How low can the lattice energy of rigid-ion K₂MoS₄ be, over all crystal structures?

Ions are modelled as classical hard spheres with central point charges: K⁺ of radius 1.4 Å, Mo⁶⁺ of radius 0.45 Å and S²⁻ of radius 1.85 Å. Two ions that don't overlap have the energy Z_i Z_j/r, with r in Å, so the unit is e²/(4πε₀ Å), about 14.4 eV. The radii only define a model, which needn't reproduce a real compound. Bound E₀, the infimum of the Ewald energy per formula unit over all periodic arrangements with the composition K₂MoS₄, at any density and with any cell.

Bounds are rounded outwards (lower ones down, upper ones up), and the separate crystals' energies up. Gaps come from the printed bounds, as does the final percentage saved, which is rounded up.

Onsager spreads each charge over its ion's surface. By Newton's theorem no pair energy changes, and the total with the self-energies Z²/(2R) is a nonnegative field energy. So E₀ ≥ −(2/1.4 + 36/0.45 + 16/1.85)/2 ≈ −(1.4286 + 80 + 8.6486)/2 ≥ −45.1. Shells of like sign may overlap, since that only lowers their repulsion. So the cations' shells can grow by δ if the anions' shrink by δ. The best δ solves 2/(1.4 + δ)² + 36/(0.45 + δ)² = 16/(1.85 − δ)², and δ = 0.94 gives E₀ ≥ −(2/2.34 + 36/1.39 + 16/0.91)/2 ≈ −(0.8547 + 25.8993 + 17.5824)/2 ≥ −22.17.

The contact distances are K–K 2.8, K–Mo 1.85, K–S 3.25, Mo–Mo 0.9, Mo–S 2.3, S–S 3.7, and the radius ratios are 0.76 and 0.24. Each structure type (or its antitype) below has its free parameters tuned within a range and is shrunk until ions touch. Only the nearest shells are listed.
type | S around K | S around Mo | touching, to 0.5% | volume (Å³) | E, at most
spinel | 6 at 3.25, 6 at 5.20 | 4 at 2.33, 12 at 5.02 | K–S | 228 | −15.52
K₂NiF₄ (c/a = 2.82) | 1 at 3.25, 4 at 3.90 | 2 at 2.30, 4 at 2.89 | K–S, Mo–S, S–S | 274 | −15.11
The first is Fd-3m (origin choice 1) with a = 12.23, Mo at (0, 0, 0), K at (5/8, 5/8, 5/8), S at (0.36, 0.36, 0.36). Separate crystals, K₂S (fluorite type, −1.55) + MoS₃ (ReO₃ type, −13.68), give −15.23.
The spinel type lies 6.65 above the better smearing bound. Overlapping shells account (from unrounded values) for 0.1% (K–K), and field energy for the rest.

More generally, replace each pair energy by a smooth h_ij(r) that is no larger beyond contact. If the matrix of Fourier transforms ĥ_ij(k) is positive semidefinite, the sum of h over all pairs and self-pairs is a sum of squares over k, so E₀ ≥ −[2h_KK(0) + h_MoMo(0) + 4h_SS(0)]/2. A semidefinite program takes h_ij as a Gaussian-smoothed pair energy plus a polynomial in r² times a Gaussian, and interval arithmetic verifies it. Its dual is the relaxed optimum, a set of neighbour shells (uncertified, and counted only above 0.02 neighbours) that no crystal need have. Gaps are relative to the best lattice energy found.
method | S touching K | S touching Mo | h_KK(0), h_MoMo(0), h_SS(0) | lower bound | gap | seconds (per Gaussian width)
ionic radii | – | – | 0.714, 80.000, 2.162 | −45.1 | 191% | –
shifted radii | – | – | 0.427, 25.899, 4.396 | −22.17 | 43% | –
degree 3 | 0.74 | 6.98 | 0.344, 18.049, 4.317 | −18.01 | 16% | 1.6
degree 7 | 0.97 | 6.39 | 0.341, 18.016, 4.089 | −17.53 | 13% | 3.7
degree 15 | 1.02 | 6.33 | 0.340, 18.038, 4.068 | −17.50 | 13% | 5.9
degree 23 | 1.02 | 6.33 | 0.340, 18.038, 4.067 | −17.50 | 13% | 9.6
So −17.50 ≤ E₀ ≤ −15.52.

nearest shells | relaxed optimum | spinel type
K around K | 8.1 at 7.83, 4.65 at 9.81 | 6 at 4.32, 12 at 7.49
Mo around K | 0.99 at 5.52, 0.026 at 6.81 | 6 at 5.07, 8 at 7.94
S around K | 1.02 at 3.25, 3.58 at 6.00 | 6 at 3.25, 6 at 5.20
Mo around Mo | 6.79 at 4.62, 8.22 at 5.78 | 4 at 5.29, 12 at 8.64
S around Mo | 6.33 at 2.30, 30.5 at 5.06 | 4 at 2.33, 12 at 5.02
S around S | 12 at 3.70, 15.7 at 5.77 | 3 at 3.80, 6 at 4.34
Without the hard cores between like charges, the bound falls to −19.88, and the optimum has S–S pairs at 2.44.

So forming K₂MoS₄ from the separate crystals above can save at most 15% of their lattice energy.